Saturation field of competing exchange on a partly diamond-decorated lonsdaleite lattice, J = (0.6, −3, 1)

Spins 1/2 sit on the infinite lonsdaleite lattice with each bond of one kind replaced by a bonded pair of sites, each joined to both its ends. Its 3D cell has eight sites (A1 to A4, B1 to B4), and A2(−1,0,0) is A2 shifted by (−1,0,0) cells. Each cell's 16 bonds form three symmetry classes:
class 1, J₁ = 0.6: A1–A2, A1–A2(−1,0,0), A1–A2(0,1,0), A3–A4(0,0,1), A3–A4(−1,0,1), A3–A4(0,1,1) (original bonds, making sheets)
class 2, J₂ = −3: A1–B1, A1–B2, A2–B3, A2–B4, A3–B1, A3–B2, A4–B3, A4–B4 (making squares)
class 3, J₃ = 1: B1–B2, B3–B4 (making dimers)
H = Σ J Sᵢ·Sⱼ − h Σ Sᶻᵢ counts each bond once, with ħ = 1. Bound h*, the least h at which the fully polarized state is a ground state.

Bounds are rounded outwards (lower ones down, upper ones up), and a tiny safety margin can shift even round values. Gaps come from the printed bounds.

Let p₁, p₂, p₃ average the singlet projector Π = 1/4 − S·S by class, and n average ν = 1/2 − Sᶻ. A cell's energy exceeds the polarized state's by −3.6 p₁ + 24p₂ − 2p₃ + 8hn. Since 0 ≤ Πᵢⱼ ≤ νᵢ + νⱼ, and the antiferromagnetic couplings sum to 1.8 at A1 and 1 at B1, h* ≤ 1.8.

Give a magnon, or one flipped spin, the amplitudes u = −4, 4, −4, 4, −3, −3, 3, 3 on A1, A2, A3, A4, B1, B2, B3, B4 in every cell. A bond's Π is then (Δu)²/2, and by class Σ(Δu)² is 6 × 8² = 384, 8 × 1² = 8 and 0. So h* ≥ (0.6 × 384 − 3 × 8)/(2 × 100) = 129/125 = 1.032.

A search for compact bound states of two, three or four magnons found none that beats one magnon.

Spread the coefficients of −3.6 p₁ + 24p₂ − 2p₃ + 8hn over a cluster to make an operator W, perhaps with added terms whose weights cancel over equivalent places. If W ≥ 0, then summing its symmetry copies shows that no state lies below the polarized one, so h* ≤ h. Here is one of 7 clusters tried with tuned weights, the best trade-off of bound and simplicity in its size range:
I, A1 with three of its five neighbours: A1, A2, B1, B2
The table has the best h at which a search by Newton's method certified each, to 0.001, with the number of free weights in brackets.
cluster | sites | equal weights | tuned weights | added pair terms | added three-site terms | gap relative to 1.032 | seconds
I | 4 | 1.275 | 1.033 (1) | none free | none free | 0.097% | 0.2

At h = 1.04, number the sites of I from 1 to 4 and share out these weights evenly:
Π, class 1, total −3.6: −3.6 over 1–2
Π, class 2, total 24: 24 over 1–3, 1–4
Π, class 3, total −2: −2 over 3–4
ν, A sites, total 4.16: 0.56 over 1; 3.6 over 2
ν, B sites, total 4.16: 4.16 over 3, 4
With 1 to 4 flipped spins, W's lowest levels are 0.016, 1.2, 2.5, 8.3. Interval Cholesky factorization proves W ≥ 0.015 outside the polarized state, where it vanishes, so h* ≤ 1.04. The table's 1.033 comes from a separate certificate at that h, with the weights tuned to seven decimals.

The best upper bound is the table's entry for I with tuned weights, whose certificate isn't printed. So 1.032 ≤ h* ≤ 1.033. The two sides are only 0.001 apart.